Testing seven moments of two boson modes

The a are boson annihilation operators. Does any state have these means?
  (a) ⟨a₁a₂⟩ = −0.4, ⟨a₁†a₁⟩ = 1.1, ⟨a₂†a₂⟩ = 0.5, ⟨a₁²a₂²⟩ = 0.1, ⟨a₁†²a₁²⟩ = 0.2, ⟨a₁†a₁²a₂⟩ = −0.7, ⟨a₁†a₂†a₁a₂⟩ = 0.4
  (b) ⟨a₁a₂⟩ = −0.1, ⟨a₁†a₁⟩ = 0.15, ⟨a₂†a₂⟩ = 0.5, ⟨a₁²a₂²⟩ = −0.1, ⟨a₁†²a₁²⟩ = 0.2, ⟨a₁†a₁²a₂⟩ = −0.5, ⟨a₁†a₂†a₁a₂⟩ = 0.8
  (c) ⟨a₁a₂⟩ = 1.16, ⟨a₁†a₁⟩ = 0.56, ⟨a₂†a₂⟩ = 0.32, ⟨a₁²a₂²⟩ = −0.1, ⟨a₁†²a₁²⟩ = 0.46, ⟨a₁†a₁²a₂⟩ = 0.3, ⟨a₁†a₂†a₁a₂⟩ = 0.56
  (d) ⟨a₁a₂⟩ = 0.55, ⟨a₁†a₁⟩ = 0.45, ⟨a₂†a₂⟩ = 0.55, ⟨a₁²a₂²⟩ = 0.5, ⟨a₁†²a₁²⟩ = 0.6, ⟨a₁†a₁²a₂⟩ = −0.4, ⟨a₁†a₂†a₁a₂⟩ = 0.25

(a) For A = x₁·a₁†a₁ + x₂·a₁†a₂† + x₃·a₁a₂ with real x, every state has ⟨A†A⟩ = xᵀMx ≥ 0. Here Mᵢⱼ is the real part of ⟨Oᵢ†Oⱼ⟩, for the operators O in A. The given means are real, so the adjoint of each operator has the same mean:
  M₁₁ = ⟨a₁†a₁⟩ + ⟨a₁†²a₁²⟩; M₁₂ = ⟨a₁a₂⟩ + ⟨a₁†a₁²a₂⟩; M₁₃ = ⟨a₁†a₁²a₂⟩
  M₂₂ = 1 + ⟨a₁†a₁⟩ + ⟨a₂†a₂⟩ + ⟨a₁†a₂†a₁a₂⟩; M₂₃ = ⟨a₁²a₂²⟩
  M₃₃ = ⟨a₁†a₂†a₁a₂⟩
With the given numbers, M = [[1.3, −1.1, −0.7], [−1.1, 3, 0.1], [−0.7, 0.1, 0.4]]. No principal 2 × 2 minor is negative. Completing squares,
  10xᵀMx = (1/4)(−7x₁ + x₂ + 4x₃)² + (1/12)(3x₁ − 37x₂)² − (253/3)x₂².

The squared forms are independent, so a negative coefficient makes xᵀMx negative for some x, and no state has these means. For example, A = 3a₁a₂ + a₁†a₂† + 2a₁†a₁ demands 1 + 4⟨a₁a₂⟩ + 5⟨a₁†a₁⟩ + ⟨a₂†a₂⟩ + 6⟨a₁²a₂²⟩ + 10⟨a₁†a₂†a₁a₂⟩ + 16⟨a₁†a₁²a₂⟩ + 4⟨a₁†²a₁²⟩ ≥ 0, but 1 + 4·(−0.4) + 5·1.1 + 0.5 + 6·0.1 + 10·0.4 + 16·(−0.7) + 4·0.2 = −0.4.

(b) With the given numbers, M = [[0.35, −0.6, −0.5], [−0.6, 2.45, −0.1], [−0.5, −0.1, 0.8]]. Completing squares,
  20xᵀMx = (1/7)(7x₁ − 12x₂ − 10x₃)² + (1/21)(−67x₂ + 6x₃)² − (556/3)x₂².

No state has these means: A = 2a₁a₂ + a₁†a₂† + 3a₁†a₁ demands 1 + 6⟨a₁a₂⟩ + 10⟨a₁†a₁⟩ + ⟨a₂†a₂⟩ + 4⟨a₁²a₂²⟩ + 5⟨a₁†a₂†a₁a₂⟩ + 18⟨a₁†a₁²a₂⟩ + 9⟨a₁†²a₁²⟩ ≥ 0, but 1 + 6·(−0.1) + 10·0.15 + 0.5 + 4·(−0.1) + 5·0.8 + 18·(−0.5) + 9·0.2 = −1.2.

(c) With the given numbers, M = [[1.02, 1.46, 0.3], [1.46, 2.44, −0.1], [0.3, −0.1, 0.56]]. Completing squares,
  50xᵀMx = (1/28)(15x₁ − 5x₂ + 28x₃)² + (1/33684)(1203x₁ + 2119x₂)² − (14671/1203)x₂².

No state has these means: A = −a₁a₂ − a₁†a₂† + 2a₁†a₁ demands 1 − 4⟨a₁a₂⟩ + 5⟨a₁†a₁⟩ + ⟨a₂†a₂⟩ + 2⟨a₁²a₂²⟩ + 2⟨a₁†a₂†a₁a₂⟩ − 8⟨a₁†a₁²a₂⟩ + 4⟨a₁†²a₁²⟩ ≥ 0, but 1 − 4·1.16 + 5·0.56 + 0.32 + 2·(−0.1) + 2·0.56 − 8·0.3 + 4·0.46 = −0.16.

(d) With the given numbers, M = [[1.05, 0.15, −0.4], [0.15, 2.25, 0.5], [−0.4, 0.5, 0.25]]. Completing squares,
  20xᵀMx = (1/5)(−8x₁ + 10x₂ + 5x₃)² + (1/25)(19x₁ + 25x₂)² − (156/25)x₁².

No state has these means: A = 3a₁a₂ − a₁†a₂† + a₁†a₁ demands 1 − 2⟨a₁a₂⟩ + 2⟨a₁†a₁⟩ + ⟨a₂†a₂⟩ − 6⟨a₁²a₂²⟩ + 10⟨a₁†a₂†a₁a₂⟩ + 4⟨a₁†a₁²a₂⟩ + ⟨a₁†²a₁²⟩ ≥ 0, but 1 − 2·0.55 + 2·0.45 + 0.55 − 6·0.5 + 10·0.25 + 4·(−0.4) + 0.6 = −0.15.